The lowest level of charges 10 and 1 in a plane at R = 0.034, by local energies

In atomic units and in the 2D continuum, one electron has h = −∇²/2 − 10/r₁ − 1/r₂, with the two centres fixed 0.034 apart. Bound its lowest energy E.

Final and intermediate bounds are rounded outwards (lower ones down, upper ones up), with their coefficients and those of P rounded in the safe direction. Gaps come from the printed bounds.

1. The united atom. Giving the centres 10/11 and 1/11 of the kinetic energy makes h an average of two atoms of charge 11, whose lowest level here has n = 1/2: E ≥ −11²/(1/2) = −242.

2. Separation. Put ξ = (r₁ + r₂)/0.034, η = (r₂ − r₁)/0.034, x = (1 − η)/2 and ψ = (ξ + c)^σ·e^(βη − pξ)P(x), with σ = 0.374/(2p) − 1/2. Then hψ/ψ + 2p²/0.034² = (GP/P − f)/(2r₁r₂), where y = 1/(ξ + c),
f = σ[2pc + σ − 2(p(c² − 1) + c(σ − 1/2))y + (σ − 1)(c² − 1)y²] and GP = x(1 − x)(4(p² − β²)P + 4βP′ − P″) + (1 − 2x)((β − 0.306)P − (1/2)P′).
By Barta's inequality, P > 0 and GP ≥ P·max f prove that h is at least −2p²/R², with R the distance between the centres. P comes from the power series, and a polynomial is nonnegative on [0, 1] if its coefficients' running sums are.
At p = 0.3633, σ = 0.374/0.7266 − 1/2 ≈ 0.014726, and c = 1.4 gives f ≤ 0.01520 + 0.00974y − 0.01392y² ≤ 0.01691 for 0 < y ≤ 1/2.4.
With β = 0.225, P = 1 − 0.196x + 0.044x² has GP − 0.01691P = 0.00009 + 0.00223792x + 0.00630467824x² + 0.0060354144x³ − 0.01431969264x⁴, with running sums 0.00009, 0.00232792, 0.00863259824, 0.01466801264, 0.00034832.
So E ≥ −2·0.3633²/0.034² ≥ −228.352.
At p = 0.3629, σ = 0.374/0.7258 − 1/2 ≈ 0.015293, and c = 1.4 gives f ≤ 0.01578 + 0.01010y − 0.01445y² ≤ 0.01755 for 0 < y ≤ 1/2.4.
With β = 0.25, P = 1 − 0.1471x + 0.0351x² + 0.0028x³ has GP − 0.01755P = 0.000104845x + 0.000142387356x² + 0.017555603608x³ − 0.017026576172x⁴ − 0.000774999792x⁵, with running sums 0, 0.000104845, 0.000247232356, 0.017802835964, 0.000776259792, 0.00000126.
So E ≥ −2·0.3629²/0.034² ≥ −227.849.
At p = 0.3627, σ = 0.374/0.7254 − 1/2 ≈ 0.015578, and c = 1.4 gives f ≤ 0.01607 + 0.01029y − 0.01472y² ≤ 0.01787 for 0 < y ≤ 1/2.4.
With β = 0.25, P = 1 − 0.1478x + 0.0345x² + 0.0024x³ + 0.001x⁴ has GP − 0.01787P = 0.00003 + 0.000023146x + 0.000669602352x² − 0.000161087332x³ + 0.004128744364x⁴ − 0.004274687224x⁵ − 0.00027620516x⁶, with running sums 0.00003, 0.000053146, 0.000722748352, 0.00056166102, 0.004690405384, 0.00041571816, 0.000139513.
So E ≥ −2·0.3627²/0.034² ≥ −227.598.

3. The reverse inequality. If GP ≤ fP everywhere, ψ is a trial state with energy at most −2p²/0.034². With c = 1.4, p = 0.3615 gives f ≥ 0.017798 + 0.011367y − 0.016311y² ≥ 0.01779.
With β = 0.25, P = 1 − 0.14758x + 0.03349x² + 0.00221x³ + 0.0009x⁴ + 0.00013x⁵ has GP − 0.01779P = −0.0000110718x − 0.00003353292x² − 0.00008915587x³ + 0.00009514588x⁴ + 0.00003393231x⁵ − 0.00084544133x⁶ − 0.00003545477x⁷, with running sums 0, −0.0000110718, −0.00004460472, −0.00013376059, −0.00003861471, −0.0000046824, −0.00085012373, −0.0008855785.
So E ≤ −2·0.3615²/0.034² ≤ −226.093.

Result: −227.598 ≤ E ≤ −226.093. Relative to the trial state's total binding, 226.093, the gaps are 7.0% (united atom), 1.00% (P of degree 2), 0.78% (P of degree 3) and 0.67% (P of degree 4). Numerical separation gives −227.416 (uncertified), 0.182 above the lower bound and 1.323 below the upper. At p = 0.3627, the best functions of ξ and η would have max f ≈ 0.017793 and min GP/P ≈ 0.018074 (uncertified), where the proof has 0.01787 for both.
With the centres' own energy 10/0.034, the total lies between 66.519 and 68.025, at least 266.519 above the separated limit −200.

Second case. One electron has h = −∇²/2 − 10/r₁ − 1/r₂, with the two centres fixed 0.068 apart.

1. The united atom. As in the last case.

2. Separation. Put ξ = (r₁ + r₂)/0.068, η = (r₂ − r₁)/0.068, x = (1 − η)/2 and ψ = (ξ + c)^σ·e^(βη − pξ)P(x), with σ = 0.748/(2p) − 1/2. Then hψ/ψ + 2p²/0.068² = (GP/P − f)/(2r₁r₂), where y = 1/(ξ + c),
f = σ[2pc + σ − 2(p(c² − 1) + c(σ − 1/2))y + (σ − 1)(c² − 1)y²] and GP = x(1 − x)(4(p² − β²)P + 4βP′ − P″) + (1 − 2x)((β − 0.612)P − (1/2)P′).
At p = 0.712, σ = 0.748/1.424 − 1/2 ≈ 0.025281, and c = 1.2 gives f ≤ 0.0439 + 0.0130y − 0.0108y² ≤ 0.0476 for 0 < y ≤ 1/2.2.
With β = 0.5, P = 1 − 0.32x + 0.11x² has GP − 0.0476P = 0.0004 + 0.012848x + 0.07409968x² + 0.02658368x³ − 0.11305536x⁴, with running sums 0.0004, 0.013248, 0.08734768, 0.11393136, 0.000876.
So E ≥ −2·0.712²/0.068² = −63368/289 ≥ −219.267.
At p = 0.7096, σ = 0.748/1.4192 − 1/2 ≈ 0.027057, and c = 1.24 gives f ≤ 0.04835 + 0.01110y − 0.01415y² ≤ 0.05053 for 0 < y ≤ 1/2.24.
With β = 0.5, P = 1 − 0.3251x + 0.1052x² + 0.0077x³ has GP − 0.05053P = 0.00002 + 0.000067143x + 0.000307583136x² + 0.153392872792x³ − 0.1433527424x⁴ − 0.007808790528x⁵, with running sums 0.00002, 0.000087143, 0.000394726136, 0.153787598928, 0.010434856528, 0.002626066.
So E ≥ −2·0.7096²/0.068² ≥ −217.791.
At p = 0.708, σ = 0.748/1.416 − 1/2 ≈ 0.028249, and c = 1.24 gives f ≤ 0.05040 + 0.01155y − 0.01475y² ≤ 0.05267 for 0 < y ≤ 1/2.24.
With β = 0.4, P = 1 − 0.5294x + 0.1842x² − 0.025x³ + 0.0088x⁴ has GP − 0.05267P = 0.00003 + 0.000132298x − 0.0001544604x² + 0.0011815116x³ + 0.0186211888x⁴ − 0.0064499072x⁵ − 0.0120124928x⁶, with running sums 0.00003, 0.000162298, 0.0000078376, 0.0011893492, 0.019810538, 0.0133606308, 0.001348138.
So E ≥ −2·0.708²/0.068² = −62658/289 ≥ −216.810.

3. The reverse inequality. If GP ≤ fP everywhere, ψ is a trial state with energy at most −2p²/0.068². With c = 1.24, p = 0.706 gives f ≥ 0.052964 + 0.012110y − 0.015516y² ≥ 0.05296.
With β = 0.4, P = 1 − 0.52992x + 0.18012x² − 0.0265x³ + 0.00732x⁴ − 0.00007x⁵ has GP − 0.05296P = −0.0000003968x − 0.00004469568x² + 0.00004070976x³ − 0.00014309248x⁴ − 0.00025215072x⁵ − 0.00947384816x⁶ + 0.00009476208x⁷, with running sums 0, −0.0000003968, −0.00004509248, −0.00000438272, −0.0001474752, −0.00039962592, −0.00987347408, −0.009778712.
So E ≤ −2·0.706²/0.068² ≤ −215.586.

Result: −216.810 ≤ E ≤ −215.586. Relative to the trial state's total binding, 215.586, the gaps are 12.3% (united atom), 1.7% (P of degree 2), 1.0% (P of degree 3) and 0.57% (P of degree 4). Numerical separation gives −216.591 (uncertified). At p = 0.708, the best functions of ξ and η would have max f ≈ 0.052615 and min GP/P ≈ 0.053300 (uncertified), where the proof has 0.05267 for both.
With the centres' own energy 10/0.068, the total lies between −69.752 and −68.527, at least 130.248 above the separated limit −200.